¹⁵⁰Er in the g7/2–d5/2–d3/2–h11/2–s1/2 shell model with a contact force

¹⁵⁰Er is modelled as 18 protons outside an inert ¹³²Sn core, in the finite basis of the orbits 0g7/2, 1d5/2, 1d3/2, 0h11/2 and 2s1/2 at ε = 0, 1, 2.4, 2.8 and 3 MeV. They interact only through the contact force −C b³ δ(r₁ − r₂), for oscillator orbitals of length b, with C = 50 MeV. Bound the ground-state energy E, the lowest of 2.5×10⁷ levels.

Bounds are rounded outwards (lower ones down, upper ones up). Gaps come from the printed numbers, and each set of other percentages is rounded to sum to 100%, counting any unlisted rest.

Some diagonal elements of the interaction V, in MeV:
d5/2–d5/2, J = 0, 2, 4: −1.75, −0.40, −0.17
d5/2–d3/2, J = 1…4: 0, −0.20, 0, −0.67
d5/2–h11/2, J = 3…8: −0.64, 0, −0.24, 0, −0.12, 0
d3/2–d3/2, J = 0, 2: −1.17, −0.23
d3/2–h11/2, J = 4…7: 0, −0.10, 0, −0.32
h11/2–h11/2, J = 0, 2, 4, 6, 8, 10: −2.37, −0.58, −0.31, −0.19, −0.13, −0.07
Between J = 0 pairs in g7/2, d5/2, d3/2, h11/2, s1/2, V ≈ [−1.91, −0.91, −0.74, −2.02, −0.46; −0.91, −1.75, −1.43, −1.05, −0.65; −0.74, −1.43, −1.17, −0.86, −0.53; −2.02, −1.05, −0.86, −2.37, −0.53; −0.46, −0.65, −0.53, −0.53, −1.60].

Average over all determinants of (g7/2)⁸ (d5/2)⁶ (d3/2)⁴. Pair counts times means of the unrounded V are 28·(−0.273) for g7/2–g7/2, 48·(−0.131) for g7/2–d5/2, 32·(−0.131) for g7/2–d3/2, 15·(−0.350) for d5/2–d5/2, 24·(−0.291) for d5/2–d3/2 and 6·(−0.389) for d3/2–d3/2. With Σε = 15.6, this centroid gives E ≤ −17.09.

H is the sum over 153 pairs of V + (ε₁ + ε₂)/17, whose lowest eigenvalues are at least −5.527 (J = 0⁺), −1.786 (J = 2⁺), −1.597 (J = 0⁺), −0.952 (J = 4⁺), −0.865 (J = 0⁺), −0.593 (J = 2⁺) and −0.530 (J = 9⁻). So E ≥ 153·(−5.527) ≥ −845.64. By Yang's bound one pair state holds at most 18·16/(2·32) = 9/2 pairs, so filling the multiplets gives E ≥ (9/2)·(−5.527) + (45/2)·(−1.786) + (9/2)·(−1.597) + (81/2)·(−0.952) + (9/2)·(−0.865) + (45/2)·(−0.593) + 54·(−0.530) ≥ −156.66.

Minimizing ⟨H⟩ over two-body density matrices that obey necessary conditions gives a lower bound. Coupled to good angular momentum, the matrix has 160 entries. D, Q and G require ⟨O†O⟩ ≥ 0 for O = aa, a†a† and a†a, and T1 and T2 require ⟨O†O + OO†⟩ ≥ 0 for a†a†a† and a†a†a, in blocks labelled by the rank and parity of O. Where a row's optimum clearly violates a block not yet imposed, one is named.
conditions | blocks, largest size | E ≥ | gap | violated eigenvalue | time
D | 17, 9 | −845.599 | 10289% | G(1⁺): −10 | 50 ms
DQ | 34, 9 | −500.246 | 5958% | G(1⁺): −5.7 | 0.1 s
DG | 37, 14 | −25.960 | 11% | Q(0⁺): −0.39 | 0.2 s
DQG | 54, 14 | −25.551 | 6.1% | T2(3/2⁺): −0.16 | 0.3 s
+T1 | 81, 37 | −25.537 | 5.9% | T2(3/2⁺): −0.083 | 1 s
+T2 | 112, 118 | −25.133 | 0.85% | – | 20 s
From above, Hartree–Fock (0.1 s) gives −17.096 and seniority 0 (105 states, 0.4 s) gives −25.065. So −25.133 ≤ E ≤ −25.065 MeV, with the lower bound from the +T2 row, whose own certificate isn't printed. Gaps to that upper bound are shares of 7.975 MeV, the trial state's gain below the centroid, and include that state's own error.

In the trial state, the DQG certificate's squares make up its gap of 0.486 MeV (G 60%, Q 39%, D 1%). Of its 20 G blocks, these matter most. Listed, from unrounded values, are the lowest eigenvalue at the DQ optimum, the MeV lost if the block is dropped, its squares' value in the trial state, and the main transitions in its leading square.
block | eigenvalue | loss | value | transitions
(1⁺) | −5.75 | 16 | 0.01 | 43% h11/2→h11/2, 36% d5/2→d5/2, 5% s1/2→s1/2
(3⁺) | −5.69 | 2.1 | 0.02 | 22% h11/2→h11/2, 19% s1/2→g7/2, 17% d5/2→d5/2
(2⁻) | −5.10 | 0.30 | 0.06 | 83% h11/2→g7/2, 17% g7/2→h11/2
(5⁺) | −5.36 | 0.19 | <0.001 | 76% h11/2→h11/2, 8% d5/2→d5/2, 7% d5/2→g7/2
(3⁻) | −5.20 | 0.17 | 0.03 | 46% h11/2→d5/2, 35% h11/2→g7/2, 14% d5/2→h11/2
(4⁻) | −5.40 | 0.11 | 0.02 | 35% h11/2→d3/2, 21% d3/2→h11/2, 20% h11/2→g7/2
(7⁺) | −5.13 | 0.089 | 0 | 96% h11/2→h11/2, 4% g7/2→g7/2
(6⁻) | −5.43 | 0.069 | 0.02 | 24% s1/2→h11/2, 23% h11/2→d5/2, 21% h11/2→s1/2

The orbits' occupations (uncertified), and the number of pairs in the fullest J = 0 state, with I the total spin:
optimum | g7/2 | d5/2 | d3/2 | h11/2 | s1/2 | pairs | ⟨I²⟩
DQ | 4.62 | 3.36 | 2.10 | 6.87 | 1.04 | 91.12 | −3211.5
DQG | 6.85 | 4.67 | 2.17 | 3.75 | 0.55 | 3.55 | 0.0
+T1 | 6.86 | 4.66 | 2.12 | 3.79 | 0.56 | 3.57 | 0.0
+T2 | 6.82 | 4.53 | 2.01 | 4.06 | 0.58 | 3.68 | 0.1
Hartree–Fock | 8.00 | 6.00 | 4.00 | 0 | 0 | 1.00 | 0
seniority 0 | 6.79 | 4.50 | 1.99 | 4.14 | 0.59 | 3.72 | 0

With ⟨H⟩ ≤ −25.06 added, the last rung proves that the lowest state has, on average, 6.50 to 7.11 nucleons in g7/2, 4.17 to 4.88 in d5/2, 1.65 to 2.35 in d3/2, 3.55 to 4.57 in h11/2 and 0.35 to 0.84 in s1/2. So d3/2 holds at least 1.65 fewer than the 4 of simple filling.